Lehmann's and Ritz's bounds from two functions for a linear rotor in an axial field

(a) A linear rotor has H = L² + V with V = (1/4) cos θ + (1/4) cos²θ, in units of its rotational constant. E₀ < E₁ < … are its levels among functions of θ alone. Enclose E₀ and E₁ with 2 × 2 matrices.
(b) As in (a), with V = cos θ + (1/4) cos²θ.

Bounds, including those on roots, are rounded outwards (lower ones down, upper ones up). Percentage gaps come from the rounded numbers as printed.

(a) Here ∇²ψ = ψ″ + ψ′ cot θ, with weight sin θ. With c = cos θ ∈ [−1, 1], V = c²/4 + c/4.

Without V, level n is n(n + 1). Since
  V + 1/16 = c²/4 + c/4 + 1/16 = (1/4)(c + 1/2)² ≥ 0
min–max gives E₂ ≥ 6 − 1/16 = 95/16 > 23/4.

Put K = H − 23/4, and take χ₁ = 1 and χ₂ = c. Then Kχ₁ = c²/4 + c/4 − 23/4 and Kχ₂ = c³/4 + c²/4 − 15c/4. Averaging over the normalized measure, ⟨cⁿ⁺²⟩/⟨cⁿ⟩ = (n + 1)/(n + 3) and odd moments vanish, so ⟨c²⟩ = 1/3, ⟨c⁴⟩ = 1/5 and ⟨c⁶⟩ = 1/7. Then
  A₁₁ = (χ₁, Kχ₁) = ⟨c²/4 + c/4 − 23/4⟩ = 1/12 − 23/4 = −17/3
  A₁₂ = (χ₁, Kχ₂) = ⟨c³/4 + c²/4 − 15c/4⟩ = 1/12
  A₂₂ = (χ₂, Kχ₂) = ⟨c⁴/4 + c³/4 − 15c²/4⟩ = 1/20 − 5/4 = −6/5
  B₁₁ = (Kχ₁, Kχ₁) = ⟨c⁴/16 + c³/8 − 45c²/16 − 23c/8 + 529/16⟩ = 1/80 − 15/16 + 529/16 = 2571/80
  B₁₂ = (Kχ₁, Kχ₂) = ⟨c⁵/16 + c⁴/8 − 37c³/16 − 19c²/8 + 345c/16⟩ = 1/40 − 19/24 = −23/30
  B₂₂ = (Kχ₂, Kχ₂) = ⟨c⁶/16 + c⁵/8 − 29c⁴/16 − 15c³/8 + 225c²/16⟩ = 1/112 − 29/80 + 75/16 = 2427/560
and the overlaps are S = [[1, 0], [0, 1/3]]. A is negative definite, with determinant 4891/720.

Write E = 23/4 − s. Ritz's det(A + sS) = 0 is 240s² − 2224s + 4891 = 0, with roots of at least 5.67669 and 3.58996. Lehmann's det(B + sA) = 0 is 2738960s² − 25400048s + 55921361 = 0, with roots of at most 5.67746 and 3.59616. The latter is Ritz's method for 1/K on the vectors Kχ, and gives lower bounds on E₀ and E₁, since K has no third negative level.

So 0.07254 ≤ E₀ ≤ 0.07331 and 2.15384 ≤ E₁ ≤ 2.16004, gaps of 0.037% and 0.30% of the numerical spacing. The uncertified numerical values are 0.072591 and 2.155147.

(b) With c = cos θ ∈ [−1, 1], V = c²/4 + c.

Without V, level n is n(n + 1). Since
  V + 3/4 = c²/4 + c + 3/4 = (c + 1)(c/4 + 3/4) ≥ 0
min–max gives E₂ ≥ 6 − 3/4 = 21/4.

Put K = H − 21/4, and take χ₁ = 1 and χ₂ = c. Then Kχ₁ = c²/4 + c − 21/4 and Kχ₂ = c³/4 + c² − 13c/4. Averaging over the normalized measure, ⟨cⁿ⁺²⟩/⟨cⁿ⟩ = (n + 1)/(n + 3) and odd moments vanish, so ⟨c²⟩ = 1/3, ⟨c⁴⟩ = 1/5 and ⟨c⁶⟩ = 1/7. Then
  A₁₁ = (χ₁, Kχ₁) = ⟨c²/4 + c − 21/4⟩ = 1/12 − 21/4 = −31/6
  A₁₂ = (χ₁, Kχ₂) = ⟨c³/4 + c² − 13c/4⟩ = 1/3
  A₂₂ = (χ₂, Kχ₂) = ⟨c⁴/4 + c³ − 13c²/4⟩ = 1/20 − 13/12 = −31/30
  B₁₁ = (Kχ₁, Kχ₁) = ⟨c⁴/16 + c³/2 − 13c²/8 − 21c/2 + 441/16⟩ = 1/80 − 13/24 + 441/16 = 811/30
  B₁₂ = (Kχ₁, Kχ₂) = ⟨c⁵/16 + c⁴/2 − 9c³/8 − 17c²/2 + 273c/16⟩ = 1/10 − 17/6 = −41/15
  B₂₂ = (Kχ₂, Kχ₂) = ⟨c⁶/16 + c⁵/2 − 5c⁴/8 − 13c³/2 + 169c²/16⟩ = 1/112 − 1/8 + 169/48 = 143/42
and the overlaps are S = [[1, 0], [0, 1/3]]. A is negative definite, with determinant 941/180.

Write E = 21/4 − s. Ritz's det(A + sS) = 0 is 60s² − 496s + 941 = 0, with roots of at least 5.31701 and 2.94964. Lehmann's det(B + sA) = 0 is 32935s² − 275332s + 532797 = 0, with roots of at most 5.31773 and 3.04214.

So −0.06773 ≤ E₀ ≤ −0.06701 and 2.20786 ≤ E₁ ≤ 2.30036, gaps of 0.031% and 4.0% of the numerical spacing. The uncertified numerical values are −0.067583 and 2.231426.